Is Seidl's plan optimal for three electrons with a softened Coulomb repulsion?

On a continuous line, the unit cells from x = 0 to 11 have constant densities ρ = A 0.1, B 0.2, C 0.35, D 0.45, E 0.35, F 0.2, G 0.1, H 0.15, J 0.25, K 0.4, L 0.45. Pairs at distance d repel with w = 1/√(d² + 42.25). V is the least mean repulsion of any plan, a joint distribution of the 3 positions with density ρ.

Bounds on V are rounded outwards (lower ones down, upper ones up), and percentages come from the printed numbers. Numbers after “at least” are rounded down, and those after “within” up, as is the constant κ.

With ∫xρ = 17.9 and ∫x²ρ = 138.00, the mean d² of a pair is at most (138.00 − 320.41/3) ≈ 31.2, which would need a fixed centre of mass. As w is falling and convex in d², V ≥ 0.350.

The running totals of ρ are 0.1, 0.3, 0.65, 1.1, 1.45, 1.65, 1.75, 1.9, 2.15, 2.55, 3. Seidl's plan puts particles where they reach t, t + 1 and t + 2, for t uniform in (0, 1), moving linearly through
t | positions | repulsion, at the unrounded positions
0 | 0, 3.78, 8.4 | 0.353
0.1 | 1, 4, 8.8 | 0.362
0.15 | 1.25, 4.14, 9 | 0.363
0.3 | 2, 4.57, 9.38 | 0.369
0.45 | 2.43, 5, 9.75 | 0.369
0.55 | 2.71, 5.5, 10 | 0.370
0.65 | 3, 6, 10.22 | 0.372
0.75 | 3.22, 7, 10.44 | 0.372
0.9 | 3.56, 8, 10.78 | 0.371
1 | 3.78, 8.4, 11 | 0.371
Integrating over t gives V ≤ 0.36816841. The plan would be optimal if w were convex in d, but w is concave below d ≈ 4.60. The tangent at d = 8.27 stays under w down to 0, and using it on that stretch makes w convex and gives V ≥ 0.35606837. The two differ because neighbours come within 2.58.

A plan on cell centres becomes a continuous one, with the same distances, when all particles slide together across their cells. This one gives V ≤ 0.36516:
probability | cells | d | repulsion, rounded
0.05 | AGK | 6, 9, 3 | 0.11305 + 0.09008 + 0.13969 = 0.34282
0.05 | AHJ | 7, 8, 1 | 0.10468 + 0.09701 + 0.15206 = 0.35375
0.05 | BGK | 5, 8, 3 | 0.12194 + 0.09701 + 0.13969 = 0.35864
0.05 | BHK | 6, 8, 2 | 0.11305 + 0.09701 + 0.14704 = 0.35710
0.1 | BJJ | 7, 7, 0 | 0.10468 + 0.10468 + 0.15385 = 0.36321
0.1 | CEK | 2, 7, 5 | 0.14704 + 0.10468 + 0.12194 = 0.37366
0.2 | CFL | 3, 8, 5 | 0.13969 + 0.09701 + 0.12194 = 0.35864
0.05 | CHK | 5, 7, 2 | 0.12194 + 0.10468 + 0.14704 = 0.37366
0.1 | DDK | 0, 6, 6 | 0.15385 + 0.11305 + 0.11305 = 0.37995
0.25 | DEL | 1, 7, 6 | 0.15206 + 0.10468 + 0.11305 = 0.36979

For a lower bound, take any plan and round each coordinate up or down at random, independently and without bias, to a mesh of spacing h. That adds a variance of h²/6 on average, so if w″ ≤ κ the repulsion rises by at most κh²/6 for each pair, or κh²/2 in all. Here w″ peaks at d² = 63.375, and κ = 0.000737 suffices. Whatever the plan, each cell's weight goes equally to its ends, giving node occupations m. So for any potential u on the nodes, the rounded plan costs at least the mesh bound, Σmu + min(repulsion − Σu), minimized over all their configurations. For h = 1, with an optimal u rounded:
x = 0, 1, 2, 3, 4, 5, 6, 7, 8, 9, 10, 11: m = 0.05, 0.15, 0.275, 0.4, 0.4, 0.275, 0.15, 0.125, 0.2, 0.325, 0.425, 0.225; u = 0, 0.01534, 0.03191, 0.04693, 0.05693, 0.06081, 0.06123, 0.06018, 0.0563, 0.04631, 0.03066, 0.01409
Rounded down, Σmu is 0.128561 and the minimum is 0.235262, with particles at 2, 5 and 10.

Finer meshes, with upper bounds from sliding plans across cells of side h (the best of which stands for V in gap/V), give
h | nodes | mesh bound | κh²/2, rounded up | V ≥ | V ≤ | gap/V | time
1 | 12 | 0.36382 | 0.00037 | 0.36345 | 0.36516 | 0.47% | 0.01 s
1/2 | 23 | 0.36427 | 0.00010 | 0.36417 | 0.36458 | 0.11% | 0.01 s
1/4 | 45 | 0.364386 | 0.000024 | 0.364362 | 0.364467 | 0.029% | 0.02 s
1/8 | 89 | 0.3644191 | 0.0000058 | 0.3644133 | 0.3644391 | 0.0071% | 0.07 s
1/16 | 177 | 0.3644272 | 0.0000015 | 0.3644257 | 0.3644323 | 0.0018% | 0.3 s
1/32 | 353 | 0.36442934 | 0.00000036 | 0.36442898 | 0.36443064 | 0.00046% | 3 s

In the finest mesh plan, particles can coincide, and the centre of mass has variance 0.060, against 1.1 in Seidl's. A particle's mean distance to its nearest neighbour, by its cell, is (uncertified)
cell | A | B | C | D | E | F | G | H | J | K | L
Seidl's plan | 3.39 | 2.79 | 2.69 | 3.88 | 2.69 | 2.79 | 3.35 | 3.11 | 3.93 | 4.76 | 3.46
mesh plan | 5.74 | 6.14 | 3.29 | 0.70 | 1.34 | 3.04 | 2.90 | 1.55 | 0.54 | 3.29 | 6.14

The best of these bounds are 0.36442898 ≤ V ≤ 0.36443064, so Seidl's plan is too high by at least 1.0%. Changing the range in w = 1/√(d² + s), and taking the better of the mesh h = 1/16 and the bounds from Seidl's plan:
s | V ≥ | V ≤ | Seidl's plan | which is
4 | 0.6181 | 0.6182 | 0.6182 | optimal, as the tangent at d = 2.55 leaves w unchanged at all its distances
16 | 0.48545 | 0.48548 | 0.48701 | too high by at least 0.31%
110.25 | 0.25481 | 0.25482 | 0.25703 | too high by at least 0.86%
380.25 | 0.148074 | 0.148076 | 0.148600 | too high by at least 0.35%